Classical spins with compass and Kitaev terms on the square-octagon lattice, with J₁, K₁, J₂ and K₂

The infinite square-octagon lattice consists of the integer points (x, y) with exactly one coordinate divisible by 3, with metric R² = x² + y². Each site has a classical unit vector S in three dimensions, and each pair of class 1 has the energy J₁ S·S′ + K₁(n·S)(n·S′) and each pair of class 2 has the energy J₂ S·S′ + K₂ S_γS′_γ. For the separation (x, y) from S to S′, n is the shortest integer vector along (x, y, 0), and γ is the axis on which n vanishes.

class | R² | example | pairs per site
1 | 1 | (1,0) to (2,0) | 1/2
2 | 2 | (1,0) to (0,1) | 1

Bound the ground-state energy per site, E₀, for (J₁, K₁, J₂, K₂) = (4, −5, 3, −1), (5, 5, 3, 1), (1, −1, −1, 1) and (−2, −6, 2, −3).

Decimal bounds are rounded outwards (lower ones down, upper ones up). Gaps come from the printed bounds.

The Luttinger–Tisza method relaxes |S| = 1 on every site to ⟨|S|²⟩ = 1 on average. The energy is then a quadratic form in Fourier modes, so E₀ ≥ min λ(k), where λ is the lowest eigenvalue of Λ = ½ Σ M e^(ik·r), summed over the separations r from one sublattice to another, with M the matrix of a bond S·MS′. Here k·r = ux + vy, and the sublattices are those of (0,1), (1,0), (0,2) and (2,0). The nonzero upper entries are
Λ(1x,2x) = Λ(1y,2y) = (1/2)J₂ e^(i(u−v))
Λ(1x,3x) = Λ(1z,3z) = (1/2)J₁ e^(iv)
Λ(1x,4x) = Λ(1y,4y) = Λ(2x,3x) = Λ(2y,3y) = (1/2)J₂ e^(i(−u−v))
Λ(1y,3y) = (1/2)J₁ e^(iv) + (1/2)K₁ e^(iv)
Λ(1z,2z) = (1/2)J₂ e^(i(u−v)) + (1/2)K₂ e^(i(u−v))
Λ(1z,4z) = Λ(2z,3z) = (1/2)J₂ e^(i(−u−v)) + (1/2)K₂ e^(i(−u−v))
Λ(2x,4x) = (1/2)J₁ e^(iu) + (1/2)K₁ e^(iu)
Λ(2y,4y) = Λ(2z,4z) = (1/2)J₁ e^(iu)
Λ(3x,4x) = Λ(3y,4y) = (1/2)J₂ e^(i(−u+v))
Λ(3z,4z) = (1/2)J₂ e^(i(−u+v)) + (1/2)K₂ e^(i(−u+v))

Symmetric points of the zone, with some exact eigenvalues, are:
k₁ = (0°, 0°): (J₁ − 2J₂ − 2K₂)/2, (−J₁ − K₁)/2 (×2), −J₁/2 (×4), (J₁ + 2J₂ + 2K₂)/2, and four more
k₂ = (60°, 0°): (−J₁ − K₁)/2, −J₁/2 (×2), J₁/2 (×2), (J₁ + K₁)/2, and six more
k₃ = (60°, 60°): (−J₁ − 2J₂ − 2K₂)/2, J₁/2 (×4), (J₁ + K₁)/2 (×2), (2J₂ + 2K₂ − J₁)/2, and four more

For (4, −5, 3, −1), the largest singular value of M is 4 in class 1 and 3 in class 2, so term by term E₀ ≥ −(1/2)·4 − 3 = −5.
In floating point, λ = −5/2, −4.3423, −4 at the symmetric points. The least found is −4.3423, at k₂. A grid of N steps along each reciprocal period misses at most B(2π/N)²/8, where B sums bounds on Λ's second derivatives in those phases. With B = 10/9, the grids N = 8, 64, 8192 (refined only where needed, in interval arithmetic) each have the least λ = −4.34233, and so prove E₀ ≥ −4.429, −4.3437, −4.3424, in 0.3 s.
Coplanar spins, optimized in the 16-site cell with periods (6,0), (0,6) (directions not listed), have energies per site, coupling by coupling, of (−0.4843, −0.9473, −2.9107, 0) and E ≤ −4.3423. So −4.3424 ≤ E₀ ≤ −4.3423. Relative to the size of the upper bound, the gaps were 15% (terms) and 0.0023% (Luttinger–Tisza, all from the grid and rounding).

For (5, 5, 3, 1), the largest singular value of M is 10 in class 1 and 4 in class 2, so term by term E₀ ≥ −(1/2)·10 − 4 = −9.
Here λ = −5, −6.0523, −7 at the symmetric points. The least found is −7, at k₃. With B = 16/9, the grids N = 8, 64, 8192 each have the least λ = −7, and so prove E₀ ≥ −7.14, −7.0022, −7.0001, in 0.1 s.
Coplanar spins, optimized in the 8-site cell with periods (3,3), (3,−3) (directions not listed), have energies (−5/2, −1.7310893, −2.7689106, 0) and E ≤ −6.9999. So −7.0001 ≤ E₀ ≤ −6.9999. The gaps were 29% (terms) and 0.0029% (Luttinger–Tisza, all from the grid and rounding).

For (1, −1, −1, 1), the largest singular value of M is 1 in class 1 and 1 in class 2, so term by term E₀ ≥ −(1/2)·1 − 1 = −3/2.
Here λ = −0.7808, −1.2808, −1.2808 at the symmetric points. The least found is −1.2808, at k₂ and k₃. With B = 1/3, the grids N = 8, 64, 8192 each have the least λ = −1.28078, and so prove E₀ ≥ −1.307, −1.2812, −1.2808, in 20 s.
Coplanar spins, optimized in the 8-site cell with periods (3,3), (3,−3) (directions not listed), have energies (−1/2, 0.1895, −0.9702, 0) and E ≤ −1.2807. So −1.2808 ≤ E₀ ≤ −1.2807. The gaps were 17% (terms) and 0.0078% (Luttinger–Tisza, all from the grid and rounding).

For (−2, −6, 2, −3), the largest singular value of M is 8 in class 1 and 2 in class 2, so term by term E₀ ≥ −(1/2)·8 − 2 = −6.
Here λ = −5, −4.7016, −4 at the symmetric points. The least found is −5, at k₁. With B = 4/3, the grids N = 8, 64, 8192 each have the least λ = −5, and so prove E₀ ≥ −5.11, −5.0017, −5.0001, in 0.1 s.
Coplanar spins with periods (3,0), (0,3), pointing along [−1789,−894,0] at (1,0), (2,0); [894,1789,0] at (0,1), (0,2), have energies (−1, −2.4005366, −1.5994632, 0) and E ≤ −4.9999. So −5.0001 ≤ E₀ ≤ −4.9999. The gaps were 20% (terms) and 0.0040% (Luttinger–Tisza, all from the grid and rounding).